O(4) quantum rotors on the ruby lattice

Each site of the infinite ruby lattice (the 3.4.6.4 tiling) has a unit vector n with 4 components, whose squared angular momentum L² has levels l(l + 2). A site has 2 hexagon bonds and 2 triangle bonds.
H = ½ Σ L_i² − 5 Σ_hexagon n_i·n_j − (5/2) Σ_triangle n_i·n_j.
Bound the ground-state energy per site, e.

Bounds are rounded outwards (lower ones down, upper ones up). Gaps come from the printed bounds.

Write the coupling as −(15/2)n·γn, where the matrix γ has 1/3 on hexagon bonds and 1/6 on triangle bonds. Then −1 ≤ γ ≤ 1, and dropping L² gives e ≥ −15/2. Next give each bond the share |γ_ij| of its ends' kinetic energy. Its ground state is rotation invariant, and there it is |γ_ij| times the pendulum L² − 15 cos θ, with cos θ = n_i·n_j, which is tridiagonal on the zonal harmonics C_l, since cos θ C_l = ((l + 2)C_(l+1) + l C_(l−1))/(2l + 2). Its off-diagonal entries are negative, so putting any positive numbers in place of the C_l bounds it by the least ratio of a row's value to its C_l. Successive ratios C_l/C_(l−1) = 0.541, 0.372, 0.265, 0.197, 0.182, 1, 1, … give at least −8.118. The shares add up to ½ per site, so e ≥ −4.059.

Completing a square gives L_i² ≥ div F_i − F_i² for any tangent field F_i. For a matrix B = b(γ), let F_i be the part of (Bn)_i tangent to the sphere, and s = n_i·(Bn)_i. Then L_i² ≥ 3(B_ii − s) + s² − (Bn)_i², and s² − 3s ≥ −9/4. What is left of H is a quadratic form in unit vectors, which its extreme eigenvalue bounds, so
e ≥ (3/2) tr b − 9/8 − ½ max(b² + 15γ),
with the trace taken per site and the maximum over −1 ≤ γ ≤ 1. Closed walks, with steps u = 1/3 and v = 1/6, give tr γ² = 2u² + 2v² = 5/18, tr γ³ = 2v³ = 1/108, tr γ⁴ = 6u⁴ + 20u²v² + 6v⁴ = 91/648, tr γ⁵ = 30u²v³ + 10v⁵ = 65/3888 and tr γ⁶ = 22u⁶ + 132u⁴v² + 138u²v⁴ + 22v⁶ ≈ 0.0877, while tr γ = 0.
b = 3.2 − 2.34γ has tr b = 3.2 and b² + 15γ = 10.24 + 0.024γ + 5.4756γ² ≤ 15.74, so e ≥ −4.195.
b = 3.84 − 2.31γ − 1.1γ² has tr b ≈ 3.53444 and b² + 15γ = 14.7456 − 2.7408γ − 3.1119γ² + 5.082γ³ + 1.21γ⁴ ≤ 15.185, so e ≥ −3.416.
b = 3.88 − 1.95γ − γ² − 0.65γ³ has tr b ≈ 3.59620 and b² + 15γ = 15.0544 − 0.132γ − 3.9575γ² − 1.144γ³ + 3.535γ⁴ + 1.3γ⁵ + 0.4225γ⁶ ≤ 15.079, so e ≥ −3.271.
The spherical model's b = √(15 − 15γ) has tr b ≥ 3.6922 by Gauss quadrature, so e ≥ −3.087, which is the spin-wave energy less 9/8.

From above, independent rotors with |ψ|² = exp(κ cos θ) have ⟨cos θ⟩ = m(κ) = I₂(κ)/I₁(κ) and energy (3/8)κm − (15/2)m². At κ = 6.6, m = 0.7830 and e ≤ −2.660. If |ψ|² is the distribution of the directions of correlated Gaussian vectors, the bound is only −2.219.

The table collects the lower bounds, by the degree of b. Gaps to −2.660 are relative to the best trial state's |e|, 2.660.
method | e ≥ | gap | seconds
single bonds | −4.059 | 53% | –
degree 1 | −4.195 | 58% | 0.009
degree 2 | −3.416 | 28% | 0.01
degree 3 | −3.271 | 23% | 0.01
degree 5 | −3.143 | 18% | 0.01
degree 8 | −3.104 | 17% | 0.08
square root | −3.087 | 16% | 0.1
So −3.087 ≤ e ≤ −2.660. Second-order perturbation theory gives −(25 + 25/4)/12 ≈ −2.604, above a trial state. Spin waves give −15/2 + 3/2 × 3.692 ≈ −1.96, above a trial state.

With N components, the coupling scaled as N(N − 1), and the better lower bound's gap relative to the size of the upper bound:
N | factor | e ≥ (bonds) | e ≥ (square root) | e ≤ | state | gap
2 | 1/6 | −0.726 | −0.622 | −0.518 | product | 20%
3 | 1/2 | −2.076 | −1.640 | −1.401 | product | 17%
5 | 5/3 | −6.68 | −4.97 | −4.30 | product | 16%
9 | 6 | −23.51 | −16.83 | −14.67 | product | 15%
16 | 20 | −77.46 | −54.29 | −50.22 | Gaussian | 8.1%
32 | 248/3 | −317.80 | −219.79 | −211.45 | Gaussian | 3.9%